Quantum Max Cut on a graph with 13 vertices and 18 edges, with weights

On 13 qubits, hᵢⱼ = (1 − SWAPᵢⱼ)/2 projects on a singlet. Bound the top eigenvalue λ of Σ w hᵢⱼ over the 18 edges:
w = 3 on 2–8, 2–12, 8–12
w = 2 on 1–5, 3–4, 5–9, 5–13, 6–7, 10–11
w = 1 on 1–2, 2–3, 4–5, 5–6, 5–10, 7–8, 8–9, 11–12, 12–13

Bounds are rounded outwards (lower ones down, upper ones up). Percentages come from the printed bounds, and the share of λ that the matching achieves is rounded down.

Any state's score bounds λ from below. A maximum cut, {1,4,6,8,9,10,12,13} | {2,3,5,7,11}, misses 2–3, 8–9, 8–12, 12–13, and scores 24/2 as a product state. Singlets on the matching 1–2, 3–4, 5–13, 6–7, 8–12, 10–11 leave 1/4 on the other edges, and score 12 + 18/4 = 16.5.

From above, a star of d edges has Σh ≤ (d+1)/2, so the positive parts of 2⟨h⟩ − 1 form a fractional matching. Its dual, yᵢ + yⱼ ≥ w with y = 2 on {3,5,6,11} and 3/2 on {2,8,12} (0 elsewhere), gives λ ≤ (30 + 12.5)/2 = 21.25.

Squares of Hermitian operators are nonnegative, and expand by h² = h and {hᵢⱼ, hᵢₖ} = (hᵢⱼ + hᵢₖ − hⱼₖ)/2. Images are under the 6 symmetries generated by (6 10)(7 11)(8 12)(9 13) and (1 9)(2 8)(3 7)(4 6).
  (5 − 3h₁,₂ − h₂,₃ − 2(h₂,₈ + h₂,₁₂))² = 25 − 13.5h₁,₂ − 5.5h₂,₃ − 10(h₂,₈ + h₂,₁₂) − 1.5h₁,₃ − 3(h₁,₈ + h₁,₁₂) − (h₃,₈ + h₃,₁₂) − 2h₈,₁₂, weight 19, 3 images
  (6 − 2h₂,₃ − 5h₃,₄)² = 36 − 15h₂,₃ − 30h₃,₄ − 5h₂,₄, weight 10, 3 images
  (6 − 5h₃,₄ − 2h₄,₅)² = 36 − 30h₃,₄ − 15h₄,₅ − 5h₃,₅, weight 7, 3 images
  (9 − 4(h₁,₅ + h₅,₉ + h₅,₁₃) − (h₄,₅ + h₅,₆ + h₅,₁₀))² ≤ 81 − 34(h₁,₅ + h₅,₉ + h₅,₁₃) − 10(h₄,₅ + h₅,₆ + h₅,₁₀) (non-edges dropped), weight 15
  (3 − 2(h₂,₈ + h₂,₁₂ + h₈,₁₂))² = 9 − 6(h₂,₈ + h₂,₁₂ + h₈,₁₂), weight 58
The weighted sum is ≥ 0, with constant 3×19×25 + 3×10×36 + 3×7×36 + 15×81 + 58×9 = 4998. Dropping non-edges, each coefficient of −h should reach 255w:
  1–2, 8–9, 12–13: 19×13.5 = 256.5
  1–5, 5–9, 5–13: 15×34 = 510
  2–3, 7–8, 11–12: 19×5.5 + 10×15 = 254.5, short by 0.5 each
  2–8, 2–12, 8–12: 2×19×10 + 19×2 + 58×6 = 766
  3–4, 6–7, 10–11: 10×30 + 7×30 = 510
  4–5, 5–6, 5–10: 7×15 + 15×10 = 255
Since h ≤ 1, λ ≤ (4998 + 1.5)/255 < 19.6059.

Diagonalization certifies 17.6696 ≤ λ ≤ 17.6697. Measured from the lower end, the stars are 20% off and these squares 11%. At level k of a hierarchy, a semidefinite program finds the best sum of squares of degree-k polynomials in Paulis or swaps:
  Pauli level 1 (20 moments): λ ≤ 23.8375, 35% off
  swap level 1 (414 moments, 0.1 s): λ ≤ 18.2146, 3.1% off
  Pauli level 2 (414 moments, 0.3 s): λ ≤ 17.9039, 1.3% off
  swap level 1 plus products of two edges (1438 moments, 3 s): λ ≤ 17.6810, 0.065% off

Uncertified ⟨h⟩ at swap level 1 (in brackets, one of several top eigenstates, symmetrized), for one edge of each symmetry class: 0.69 (0.52) on 1–2, 0.61 (0.63) on 1–5, 0.40 (0.35) on 2–3, 0.50 (0.49) on 2–8, 0.96 (0.97) on 3–4, 0.35 (0.33) on 4–5. The relaxation puts 24.144 on the 78 pairs within {1…13}, where a total spin ≥ 1/2 allows (13 − 1)(13 + 3)/8 = 24. That constraint alone gives 18.1906, closing 4% of the gap.

Total spin 13/2 scores 0. For each lower total spin S, the top eigenvalue, and its bound from swap level 1 with ⟨hS²⟩ = S(S+1)⟨h⟩ imposed:
  S = 11/2, irrep [12,1], dimension 13 − 1 = 12: x/2 ≈ 5.625, where x⁴ − 20x³ + 120x² − 256x + 151 = 0; bound 5.760
  S = 9/2, irrep [11,2], dimension 78 − 13 = 65: 11.020; bound 11.126
  S = 7/2, irrep [10,3], dimension 286 − 78 = 208: 13.390; bound 13.952
  S = 5/2, irrep [9,4], dimension 715 − 286 = 429: 15.482; bound 16.152
  S = 3/2, irrep [8,5], dimension 1287 − 715 = 572: 17.056; bound 17.570
  S = 1/2, irrep [7,6], dimension 1716 − 1287 = 429: 17.670; bound 18.185
Only S = 1/2 has a bound reaching λ.

By the printed squares alone, the matching achieves 16.5/19.6059 ≥ 84.1% of λ.